A moment hierarchy for spins 1 on a polyhedron of 4 triangles, 8 pentagons and 2 hexagons

All 20 sites have spin s = 1. H = Σ J Sᵢ·Sⱼ over 32 bonds:
J = 1 on the path 1–2–…–20, 1–7, 1–16, 2–4, 3–15, 5–10, 6–8, 9–16, 9–20, 10–15, 11–13, 12–20, 14–18, 17–19
It has 3.5×10⁹ states and 8 site symmetries. Enclose its ground-state energy E₀.

Bounds are rounded outwards (lower ones down, upper ones up). Gaps and percentages come from the printed bounds.

Luttinger–Tisza. As a matrix, J + diag(μ) ⪰ 0 for μ = 2.44 on {1,5,14,20}, 2.03 on {2,4,6,7,12,13,18,19}, 1.56 on {3,8,11,17} and 3.17 on {9,10,15,16}. Then H + ½Σ μSᵢ² is a sum of squares, and E₀ ≥ −½Σ μ s(s+1) = −½(4×2.44×2 + 8×2.03×2 + 4×1.56×2 + 4×3.17×2) ≥ −44.920. With s² instead, unentangled states have ⟨H⟩ ≥ −22.460.

Or split H into solvable pieces and their symmetry images, and add up the minima. S(A) sums the spins on the sites A:
  0.5 S₉·S(8,10,20) ≥ −0.5×1×(3 + 1) = −2 [8 images]
  S₁·S(2,7) ≥ −1×(2 + 1) = −3; likewise S₅·S(4,6), S₁₄·S(13,18) and S₂₀·S(12,19)
  0.5 S(2,3,4)² ≥ 0; likewise S(6,7,8)², S(11,12,13)² and S(17,18,19)²
Pairs in several pieces get their full J: 2×0.5 = 1 on 1–16, 3–15, 9–10 (and pairs equivalent by symmetry). Subtract the squares' s(s+1) terms, 6×2 = 12. So E₀ ≥ −8×2 − 4×3 − 12 = −40. Luttinger–Tisza's optimum would make S₁·S(2,7) ≈ −3.62, below its minimum.

Singlets on 1–16, 2–4, 3–15, 5–10, 6–7, 8–9, 11–13, 12–20, 14–18, 17–19 give E₀ ≤ −10×2 = −20.

Matrix-product states of spin 0 keeping 10, 30, 100 and 300 multiplets (16 s) certify E₀ ≤ −29.514, −30.017, −30.112 and −30.116. From below, minimize ⟨H⟩ over moments that obey ⟨O†O⟩ ≥ 0 for O in a growing span of operators, and two commutator conditions that any ground state meets. Quadratics are Sᵢ·Sⱼ, Sᵢ×Sⱼ and the symmetric traceless tensors SᵢᵃSⱼᵇ (also with i = j). Gaps are relative to the best trial energy, −30.116:
  the identity and the 20 spins, which is Luttinger–Tisza with the best μ (33 moments, <0.1 s): E₀ ≥ −44.860, gap 49%
  + quadratics on the 32 bonds (341 moments, 0.1 s): E₀ ≥ −32.682, gap 8.5%
  + quadratics on 90 pairs within distance 2 (1371 moments, 2 s): E₀ ≥ −32.324, gap 7.3%
  + quadratics on all 190 pairs (2441 moments, 12 s): E₀ ≥ −31.972, gap 6.2%
  + ⟨[H, Sᵢ·Sⱼ×Sₖ]⟩ = 0 (2441 moments, 18 s): E₀ ≥ −31.928, gap 6.0%
  + ⟨[O†, [H, O]]⟩ ≥ 0 (2441 moments, 40 s): E₀ ≥ −31.657, gap 5.1%
So −1.5829 ≤ E₀/20 ≤ −1.5058. Entanglement gains at least −22.46 + 30.116 = 7.656, and the enclosure's width, 1.541, is 20% of that.

The quadratics gain 12.888 in reaching −31.972. That bound falls to −32.985 (8% of the gain lost) without Sᵢ·Sⱼ, falls to −38.068 (47% of the gain lost) without Sᵢ×Sⱼ and falls to −32.070 (under 1% of the gain lost) without the tensors.

Uncertified mean ⟨Sᵢ·Sⱼ⟩ in the last relaxation (trial state in brackets), for 50 of the 190 pairs:
  distance 1: −1.291 (−1.337) on 8 pairs like 1–2, −0.844 (−0.557) on 4 pairs like 1–16, −0.649 (−0.421) on 8 pairs like 2–3, −0.961 (−1.110) on 4 pairs like 2–4, −1.327 (−1.391) on 4 pairs like 3–15, −0.902 (−0.956) on 4 pairs like 9–10
  distance 2: 0.077 (0.038) on 8 pairs like 1–3
  distance 3: −0.619 (−0.725) on 2 pairs like 1–5
  distance 4: −0.170 (−0.205) on 4 pairs like 1–11
  distance 5: −0.215 (−0.083) on 4 pairs like 2–12
The pieces' gap of 33% arises as the trial state's unrounded correlations give 0.5 S₉·S(8,10,20) ≈ −1.45 against −2, S₁·S(2,7) ≈ −2.67 against −3 and 0.5 S(2,3,4)² ≈ 1.0 against 0.

With ⟨H⟩ at most the trial energy, quadratics and commutators certify that in any ground state ⟨Sᵢ·Sⱼ⟩, averaged over the 8 pairs like 2–3, is in [−1.176, −0.081], out of [−2, 1]. Likewise S(S+1) ≤ 12.1, so the total spin is at most 3.